Barta bounds for the 2pσ level of FH⁹⁺ at R = 0.6

An electron in ℝ³ has H = −½Δ − 9/r_A − 1/r_B in atomic units, with A and B fixed 0.6 apart. With ξ = (r_A+r_B)/0.6 and η = (r_B−r_A)/0.6, 2pσ is f(ξ)g(η), where f has no node and g has one node. We enclose its energy E without any integral.

Bounds are rounded outwards (lower ones down, upper ones up). Gaps come from the printed bounds.

For E = −(50/9)p², 2r_Ar_B(H−E) acts on fg as the sum of
X = −(ξ²−1)∂² − 2ξ∂ + p²(ξ²−1) − 6ξ and Y = −(1−η²)∂² + 2η∂ + p²(1−η²) − 4.8η.
X's lowest eigenvalue α and Y's second β grow with p and cancel at 2pσ, so α + β ≥ 0 at some p proves E ≥ −(50/9)p². Barta's inequality, applied between the nodes, keeps them within the ranges of Xf/f and Yg/g for trial functions with the right numbers of nodes. These ratios have poles unless Xf and Yg vanish at the nodes.

From below, take p = 1.5063, t = (ξ−1)/(ξ+1) in [0,1), and f = (ξ+1)^(0.9917) e^(−1.5063ξ)h(t). Then Xf/f has the term (3.0126×1.9917 − 6)ξ ≥ 0.00019542, and the rest is −3.9793 − 0.9835t − [t(1−t)²h″ + (1 − 6.0418t − 0.9834t²)h′]/h. Put h = exp(∫v dt) with v = 0.1559. That makes the rest
−4.1352 − 0.0659t + 0.2019t² − 0.0243t³,
whose turning and end values are −4.1352 at t = 0, −4.1407 at 0.17 and −4.0234 at 1. Adding the ξ term's 0.00019542, α ≥ −4.141.
Put g = (η−0.6842)exp(∫v dη) with v = ℓ + (η−0.6842)(0.1365 − 0.0792η), where ℓ ≈ 1.2864 has the least degree that makes Yg vanish at 0.6842. Then Yg/g = 2.2689 − 4.8η − 2.2689η² − (1−η²)(1.6140 + 0.2966η − 0.1526η² − 0.0302η³ + 0.0063η⁴) + 2η(1.1930 + 0.1907η − 0.0792η²) − (−3.4873 − 2.7312η − 0.273η² + 0.1584η³), the last bracket coming from differentiating the factor (η−0.6842). That is
4.1423 + 0.0206η + 0.1520η² + 0.0100η³ − 0.1589η⁴ − 0.0302η⁵ + 0.0063η⁶,
whose turning and end values are 4.1413 at η = −1, 4.1666 at −0.70, 4.1416 at −0.07, 4.1922 at 0.70 and 4.1421 at 1. So β ≥ 4.141, α + β ≥ 0, and E ≥ −(50/9)(1.5063)² ≥ −12.606. Here and below, coefficients are shown rounded, but each step and value uses the exact ones.

From above, take p = 1.496, and f = (ξ+1)^(1.005) e^(−1.496ξ)h(t). Then Xf/f has the term (2.992×2.005 − 6)ξ ≤ −0.00104, and the rest is −4.0120 − 1.0100t − [t(1−t)²h″ + (1 − 5.974t − 1.01t²)h′]/h. Put h = exp(∫v dt) with v = 0.145. That makes the rest
−4.1570 − 0.1648t + 0.1885t² − 0.0210t³,
whose turning and end values are −4.1570 at t = 0, −4.1950 at 0.47 and −4.1543 at 1. Adding the ξ term's −0.00104, α ≤ −4.155.
Put g = (η−0.683)exp(∫v dη) with v = ℓ + (η−0.683)(0.13 − 0.061η), where ℓ ≈ 1.2802 has the least degree that makes Yg vanish at 0.683. Then Yg/g = 2.2380 − 4.8η − 2.2380η² − (1−η²)(1.5911 + 0.2870η − 0.1159η² − 0.0209η³ + 0.0037η⁴) + 2η(1.1914 + 0.1717η − 0.061η²) − (−3.4888 − 2.6824η − 0.26η² + 0.122η³)
= 4.1356 − 0.0218η + 0.0723η² + 0.0640η³ − 0.1196η⁴ − 0.0209η⁵ + 0.0037η⁶,
whose turning and end values are 4.0709 at η = −1, 4.1499 at −0.48, 4.1341 at 0.14, 4.1461 at 0.67 and 4.1133 at 1. So β ≤ 4.150, α + β ≤ −0.005, and E ≤ −(50/9)(1.496)² ≤ −12.43.

At p = 1.5063, α's floor −4.141 becomes −4.97 without the coefficient 0.1559. At p = 1.5063, β's floor 4.141 becomes 2.83 with the node 0.6842 at 0.6342, 3.51 with the node 0.6842 at 0.7342, 3.68 without the coefficient 0.1365 and 3.87 without the coefficient −0.0792. Without (ξ+1)^(0.9917), Xf/f would fall like −2.9874ξ and give no bound.

Tuning p, the nodes and the polynomials in the two exponents, of the listed degrees in t and η, gives these bounds on E. It starts from a fit to the finite-difference results below. The slack is how far the floors lie under α and β at the true p.
degrees | lower | upper | gap/(−E) | slack under α, β | time
0, 1 | −17.6 | −11.4 | 49% | 0.8, 0.5 | 20 ms
0, 2 | −15.0 | −11.9 | 25% | 0.8, 0.1 | 50 ms
1, 3 | −12.61 | −12.46 | 1.2% | 0.003, 0.01 | 60 ms
1, 4 | −12.566 | −12.497 | 0.55% | 0.003, 0.001 | 60 ms
2, 5 | −12.5558 | −12.5536 | 0.018% | 0.0003, 0.0001 | 60 ms
3, 7 | −12.554470 | −12.554372 | 0.00078% | 2×10⁻⁶, 9×10⁻⁶ | 80 ms
4, 9 | −12.5544403 | −12.5544382 | 1.7×10⁻⁵% | <10⁻⁶, <10⁻⁶ | 0.1 s

Finite differences, uncertified, give E ≈ −12.5544 and α = −β ≈ −4.149, with g vanishing at η ≈ 0.684.